20 + 5 + 1 unequal charges on the sphere S² with the Gaussian core exp(−3r²)

26 classical particles lie on the unit sphere in ℝ³: 20 of kind A with charge q = 1, 5 of kind B with charge q = 2 and 1 of kind C with charge q = 6. A pair at chord distance r has the energy qq′ times exp(−3r²). Enclose the lowest total energy E₀.

Bounds are rounded outwards (lower ones down, upper ones up). Unless stated otherwise, gaps come from the printed bounds.

With t = x·y = 1 − r²/2, two unit charges have f(t) = exp(6t − 6). The zonal polynomials of S² are P₁ = t, P₂ = (3t² − 1)/2, P₃ = (5t³ − 3t)/2, P₄ = (35t⁴ − 30t² + 3)/8, … By the addition theorem, Σ_ij z_i z_j P_k(t_ij) ≥ 0 for any weights z.

First take z = q. Then any h = Σ c_k P_k ≤ f with c₁, c₂, … ≥ 0 gives E₀ ≥ [1296c₀ − 76h(1)]/2, as Σq = 36 and Σq² = 76. That is the Delsarte–Yudin problem for M = 324/19 ≈ 17.053 equal particles. If their low multipoles vanished, a particle's partners would have Σ t^j = M⟨t^j⟩ − 1, with the uniform average ⟨t^j⟩, that is −1, 4.6842, −1, 2.4105, −1, 1.4361, … The best h of degree m touches f at the nodes t of their Gauss or Radau rule, with weights w, and proves 38 Σ w f. The table uses the unrounded t and w.
m | t (w) | f(t) | lower bound
1 | −0.062 (16.05) | 0.001706 | 1.0
2 | −1 (3.96), 0.245 (12.09) | 6.144×10⁻⁶, 0.01076 | 4.9
3 | −0.613 (7.81), 0.460 (8.24) | 6.250×10⁻⁵, 0.03920 | 12.2
4 | −1 (1.69), −0.365 (7.87), 0.548 (6.5) | 6.144×10⁻⁶, 0.0002774, 0.06636 | 16.46
5 | −0.814 (3.93), −0.154 (6.7), 0.595 (5.42) | 1.875×10⁻⁵, 0.0009854, 0.08819 | 18.42
6 | −1 (0.55), −0.739 (3.95), −0.113 (6.29), 0.601 (5.27) | 6.144×10⁻⁶, 2.949×10⁻⁵, 0.001261, 0.09137 | 18.60

A single h touches f at the same t for all pairs, whatever their charges. Instead give pairs of the kinds a and b their own h_ab = c_ab + Σ G_k[a, b] P_k ≤ f. If the matrices G_k are positive semidefinite, each multipole term T_k = ½ Σ_ij q_i q_j G_k[a_i, a_j] P_k(t_ij) is nonnegative, and E is a constant plus Σ_pairs qq′(f − h_ab) + Σ T_k. A certificate of degree 3, checked in interval arithmetic, is
h_AA = 0.03925 + 0.1268 P₁ + 0.1237 P₂ + 0.0882 P₃
h_AB = 0.03768 + 0.111 P₁ + 0.1078 P₂ + 0.0684 P₃
h_AC = 0.02933 + 0.0735 P₁ + 0.066 P₂ + 0.0334 P₃
h_BB = 0.03529 + 0.0973 P₁ + 0.0941 P₂ + 0.0531 P₃
h_BC = 0.02656 + 0.0644 P₁ + 0.0576 P₂ + 0.0259 P₃
The lone C has no pair of its own, and G_k[C, C] = 0.0427, 0.0353, 0.0127. The G_k pass an exact positivity test, with determinants 1.2×10⁻⁹, 8.0×10⁻¹⁰, 2.5×10⁻¹⁰. The constant is qq′c_ab for each pair, less ½q² Σ_k G_k[a, a] for each particle:
E₀ ≥ 190 × 0.03925 + 200 × 0.03768 + 120 × 0.02933 + 40 × 0.03529 + 60 × 0.02656 − 10 × 0.3387 − 10 × 0.2445 − 18 × 0.0907 = 14.0537.

Semidefinite programs give the best certificates. The middle columns are the dual optimum's nearest shell with at least 0.05 partners, as t (partners), and are uncertified.
degree | A around A | A around B | A around C | B around B | B around C | lower bound | seconds
1 | −0.015 (19) | −0.04 (20) | −0.111 (20) | −0.066 (4) | −0.136 (5) | 1.1 | 0.1
2 | 0.311 (14.72) | 0.275 (14.75) | 0.176 (13.1) | 0.24 (2.75) | 0.141 (5) | 5.4 | 0.1
3 | 0.546 (10.24) | 0.5 (9.5) | 0.355 (8.06) | 0.455 (1.97) | 0.317 (4.22) | 14.07 | 0.2
6 | 0.764 (5.53) | 0.661 (4.29) | 0.464 (2.58) | 0.607 (1.49) | 0.43 (4.94) | 23.696 | 0.4
9 | 0.798 (4.56) | 0.672 (2.81) | 0.459 (2) | 0.628 (2.04) | 0.446 (4.96) | 24.1860 | 0.7
15 | 0.801 (4.41) | 0.671 (2.8) | 0.458 (2.07) | 0.629 (2.05) | 0.446 (4.92) | 24.1924 | 1.1
24 | 0.801 (4.4) | 0.671 (2.8) | 0.458 (2.07) | 0.629 (2.05) | 0.446 (4.92) | 24.1928 | 2.1

The best of 800 numerical descents (point group Cs) has its nearest pairs in these ranges (up to four in a row).
pairs | t (partners) | energy of all such pairs
A around A | 0.87 to 0.75 (4), 0.66 to 0.59 (0.9), 0.52 to 0.11 (6), 0.04 to −0.004 (0.4) | 14.4986
A around B | 0.74 to 0.64 (2.8), 0.58 to 0.56 (0.6), 0.34 (0.4), 0.26 to 0.19 (2.4) | 5.4510
A around C | 0.48 (2), −0.11 to −0.2 (6), −0.3 (2), −0.41 (2) | 0.5656
B around B | 0.63 to 0.62 (1.6), −0.15 to −0.18 (1.2), −0.31 (0.4), −0.61 (0.8) | 1.6648
B around C | 0.45 to 0.44 (5) | 2.0738
So 24.1928 ≤ E₀ ≤ 24.2538. Relative to the upper bound, the gap is 23% with a single h of degree 6, and with matrices 95% at degree 1, 78% at 2, 42% at 3, 2.3% at 6, 0.28% at 9, 0.25% at 15 and 0.25% at 24.

From unrounded values, the last gap comes from f − h on AB pairs (30%), T₆ (12%), T₃ (9%), T₉ (7%) and other terms, each no larger (42% in all). In the degree-24 certificate, the top eigenvectors of G₁, G₂, …, times the charges, weight a C 3.46, 3.03, 2.35, 1.27, −0.08, −1.44, −2.08, −1.2 times as much as an A, against the charge ratio 6.